Certified bond orders and charges of 2,2′-bithiophene in the Pariser–Parr–Pople model

The molecule is C₈H₆S₂, with the SMILES c1csc(-c2cccs2)c1. Its 10 heavy atoms, numbered in that order, have one π orbital each, and the 11 bonds are 1–2–…–9, 1–10, 4–10 and 5–9. The Hamiltonian is H = −t Σ hᵢⱼ + Σ εᵢnᵢ + U Σ nᵢ↑nᵢ↓ + Σ Vᵢⱼ(nᵢ − zᵢ)(nⱼ − zⱼ), where hᵢⱼ = Σσ (c†ᵢσ cⱼσ + h.c.) hops along a bond. Here t = 2.4 eV and U = 11.13 eV. The site energy εᵢ is −8 eV on sulfurs 3 and 9, and 0 elsewhere. The core charge zᵢ is 2 on atoms 3 and 9, and 1 elsewhere. The geometry is idealized as flat, with bonds of 1.4 Å, regular rings and radial bonds from the rings; 3–4–5–6 is trans. The last sum has each pair of atoms once. At r Å apart, Vᵢⱼ is the Mataga–Nishimoto form U/(1 + Ur/14.4) rounded to 0.01 eV, which at the shortest distances gives 5.35 eV at 1.40 Å, 4.05 eV at 2.265 Å and 3.80 eV at 2.495 Å.

Consider the lowest state of this finite lattice model with 12 π electrons and total spin S = Sᶻ = 0, or the equal mixture if there are several. We bound its expectation values of 12 local operators X, such as h₁₂, n₃, n₆↑n₆↓ and S₁·S₂. A bond's order is ⟨hᵢⱼ⟩/2.

Bounds are rounded outwards (lower ones down, upper ones up). Ratios and percentages come from the printed numbers.

The Hückel levels are −9.562, −9.221, −3.732, −3.284, −2.400, −0.800, 1.590, 3.076, 3.703 and 4.630 eV, so 12 free electrons close a shell below a gap of 2.390 eV. Atom by atom, the frontier orbitals are (0.19, 0.45, −0.04, −0.32, 0.32, 0.39, −0.19, −0.45, 0.04, −0.39) at −0.800 eV and (0.09, −0.44, 0.20, −0.34, −0.34, 0.38, 0.09, −0.44, 0.20, 0.38) at 1.590 eV. A Lanczos vector of spin 0 over 44,100 determinants shows that the lowest singlet has ⟨H⟩ ≤ −30.0119 eV, against −28.0506 eV for the best determinant found, a correlation energy of 1.9613 eV. So that singlet's ⟨X⟩ lies between the least and greatest values over all moments that obey its ceiling on ⟨H⟩, make ⟨A†B⟩ a positive semidefinite matrix, and have ⟨A†Z⟩ = 0 for Z = Σnᵢ − 12 and the total Sᶻ and S⁺. They are also invariant under spin rotations and the symmetry (1↔7, 2↔8, 3↔9, 4↔5, 6↔10). A and B run over 1, cᵢσ, nᵢ, nᵢ↑nᵢ↓, cᵢ↑cᵢ↓ and the spins Sᵢ and the families below, together with adjoints, spin-rotated images and i ↔ j.

level | added | moments | ⟨H⟩ ≥ | room under the ceiling | room/correlation energy | seconds for all X
1 | nᵢ↓cᵢ↑ on the 10 atoms | 250 | −32.7797 | 2.7678 | 141% | 4.0
2 | c†ᵢσ cⱼσ′ and cᵢσ cⱼσ′ on the 11 bonds | 585 | −31.0448 | 1.0329 | 53% | 20
3 | Sᶻᵢcⱼ↑ + S⁻ᵢcⱼ↓ on the 11 bonds; nᵢcⱼ↑ on the 11 bonds; c†ⱼ↓cᵢ↑cᵢ↓ on the 11 bonds | 1880 | −30.2991 | 0.2872 | 15% | 250
4 | stationarity conditions, ⟨[H, A†B]⟩ = 0, true of any eigenstate, for A and B of the form cᵢ↑ or nᵢ↓cᵢ↑ | 1960 | −30.2990 | 0.2871 | 15% | 280

Each end of each interval on ⟨X⟩ has its own verified certificate.

X | free electrons | level 1 | level 2 | level 3 | level 4 | symmetry-averaged trial state
h₁₂ | 1.604 | [0.31, 1.86] | [0.75, 1.67] | [1.042, 1.527] | [1.046, 1.517] | 1.317
h₁,₁₀ | 1.116 | [0.27, 1.85] | [0.67, 1.64] | [0.900, 1.434] | [0.902, 1.432] | 1.180
h₂₃ | 0.662 | [0.21, 1.66] | [0.59, 1.42] | [0.814, 1.249] | [0.844, 1.217] | 1.053
h₃₄ | 0.620 | [0.11, 1.62] | [0.54, 1.38] | [0.767, 1.213] | [0.793, 1.184] | 1.015
h₄₅ | 0.896 | [−0.56, 1.78] | [−0.01, 1.45] | [0.310, 1.086] | [0.310, 1.083] | 0.618
h₁₂ − h₄₅ | 0.708 | [−1.02, 2.02] | [−0.42, 1.39] | [0.111, 1.067] | [0.117, 1.062] | 0.699
n₁ | 1.083 | [0.62, 1.58] | [0.80, 1.40] | [0.938, 1.250] | [1.028, 1.163] | 1.095
n₃ | 1.853 | [1.00, 1.90] | [1.19, 1.78] | [1.343, 1.657] | [1.412, 1.596] | 1.504
n₃↑n₃↓ | 0.858 | [0.11, 0.90] | [0.26, 0.79] | [0.393, 0.674] | [0.437, 0.630] | 0.538
n₆↑n₆↓ | 0.292 | [0.00, 0.61] | [0.04, 0.44] | [0.123, 0.332] | [0.149, 0.295] | 0.226
S₁·S₂ | −0.241 | [−0.68, 0.68] | [−0.50, −0.03] | [−0.392, −0.164] | [−0.387, −0.165] | −0.275
S₄·S₅ | −0.075 | [−0.69, 0.69] | [−0.46, 0.22] | [−0.247, 0.050] | [−0.245, 0.050] | −0.057

Level 3 proves that bond 1–2 has a higher order than 4–5. Level 4 proves that atom 1 has a negative π charge. No level proves that the interaction lowers ⟨n₆↑n₆↓⟩ or that the interaction lowers ⟨S₁·S₂⟩, as in the trial state. Subtracting level 4's intervals of h₁₂ and h₄₅ would give [−0.037, 1.207], 1.32 times as wide as bounding the difference itself. Stationarity narrows the intervals by 0.4% for h₄₅ up to 57% for n₁.

A worse trial state raises the ceiling. At level 3 the interval for h₄₅ then grows like this:

ceiling raised by | room | interval | width/√room
0 | 0.2872 | [0.310, 1.086] | 1.4
0.3 | 0.5872 | [0.134, 1.236] | 1.4
0.9 | 1.1872 | [−0.119, 1.432] | 1.4
4 | 4.2872 | [−0.882, 1.883] | 1.3

From the first row to the third, the width goes as the room to the power 0.49, near the ½ expected if the least energy at fixed ⟨X⟩ is quadratic in ⟨X⟩.